Can H₁₃¹²⁺ as a centred icosahedron hold together at any size?

Nucleus 1 (charge 1) is at the origin; nuclei 2–13 (charge 1) are a from the origin along the cyclic shifts of (0,±2,±(√5+1)). They are held fixed. An electron in ℝ³, at distances r₁, …, r₁₃ from them, has H = −½Δ − 1/r₁ − … − 1/r₁₃ in atomic units. Does its ground energy E(a), plus the nuclear repulsion, ever fall below hydrogen's −0.5? If the charges are multiplied by t, below which t* does some size fall under the scaled atom's −0.5t²?

Bounds are rounded outwards (lower ones down, upper ones up), with coefficients of −1/a² rounded up and sizes after "up to" rounded down. The gap comes from the printed bounds.

The point group Ih makes the sites within {2–13} equivalent. The repulsion is u/a with u = 12/1 + 30/1.05 + 30/1.70 + 6/2, which with exact distances is between 61.1 and 61.2. So H₁₃¹²⁺ can be bound only where B = a(−0.5 − E) exceeds u.

Large a. For any vector field F, ‖∇ψ + Fψ‖² ≥ 0 shows that E is above the least value of W = potential + ½div F − ½F². Take F radial, of size Z(1 − r²/(0.5a)²), within 0.5a of each nucleus Z, and zero elsewhere. There the other charges Z′, at distances xa, attract by at most Φ/a + Gr/a², with Φ = Σ Z′/x and G = Σ Z′/(x(x − 0.5)). So W ≥ −Z²/2 − Φ/a − Gr/a² + (Z²r²/2 − 2Zr)/(0.5a)². Minimizing over r leaves −Z²/2 − Φ/a − (2 + 0.25G/Z)²/(0.5a²). Outside, W is harmonic, and it jumps up on leaving a sphere, so it is no lower. With exact distances and Φ and G rounded up, E is above the least of these:
site 1: Φ = 12/1 ≈ 12 and G = 12/(1×0.5) ≈ 24, giving −0.5 − 12/a − 128/a²;
site 2: Φ = 1/1 + 5/1.05 + 5/1.70 + 1/2 ≈ 9.2 and G = 1/(1×0.5) + 5/(1.05×0.551) + 5/(1.70×1.20) + 1/(2×1.5) ≈ 13.41, giving −0.5 − 9.2/a − 57.3/a².

Small a. E rises with a (Lieb–Simon) from the united atom's −84.5, so B ≤ u up to a = 61.1/84 ≥ 0.72. Birman–Schwinger floors carry that on. They keep 2 shells of Sturmians a site, and overstate the attraction by giving all later shells the next one's strength, 1/3:
E(0.72) ≥ −16.6 covers a ≤ 61.1/16.1, so up to 3.7.
From 3.7 on, the large-a formula gives B ≤ 46.6 ≤ 61.1. So no size of this H₁₃¹²⁺ is bound. With 1 shell the steps only get to 2.5. It takes one step with 2 shells (10 ms) and one step with 3 shells (9 ms).

Charges times t, at size a/t, have t² times the energy and t³ times the repulsion, so t* = sup B/u. (Below it the cluster beats one atom and bare nuclei, though it may still break up in other ways.) The floors below use 20 shells, or where starred Neumann bracketing with a sphere around each nucleus. Between rows E rises, and a²E lies above its chord, being a minimum of functions linear in a. That gives a ceiling on B throughout the stretch from the row before. The last column, from Gaussians, is uncertified.
a | E ≥ | B ≤ | B ≤, throughout | B ≈
0.5 | −20.36 | 10.0 | 10.2 | 9.9
1 | −11.66 | 11.2 | 11.2 | 11.2
1.5 | −8.244 | 11.7 | 11.7 | 11.6
2 | −6.413 | 11.9 | 11.9 | 11.8
2.5 | −5.271 | 12.0 | 12.0 | 11.9
3 | −4.492 | 12.0 | 12.0 | 12.0
4 | −3.502 | 12.1 | 12.1 | 12.0
5 | −2.904 | 12.1 | 12.1 | 12.0
6 | −2.506 | 12.1 | 12.1 | 12.0
8 | −2.013 | 12.2 | 12.2 | 12.0
10 | −1.724 | 12.3 | 12.3 | 12.0
12 | −1.541 | 12.5 | 12.5 | 12.0
15 | −1.377 | 13.2 | 13.2 | 12.0
20 | −1.262 | 15.3 | 15.3 | 12.0
25 | −1.102* | 15.1 | 15.3 | 12.0
30 | −0.9871* | 14.7 | 15.1 | 12.0
40 | −0.8499* | 14.0 | 14.8 | 12.0
Beyond 40, the large-a formula gives B ≤ 15.2. As a → ∞, hydrogen's 1s orbital takes B to its Φ, at least 11.9. The ceiling 15.3 comes from 20 ≤ a ≤ 25. So 11.9/61.2 ≤ t* ≤ 15.3/61.1, or t* is in [0.194, 0.251], a gap of 29% of the lower end.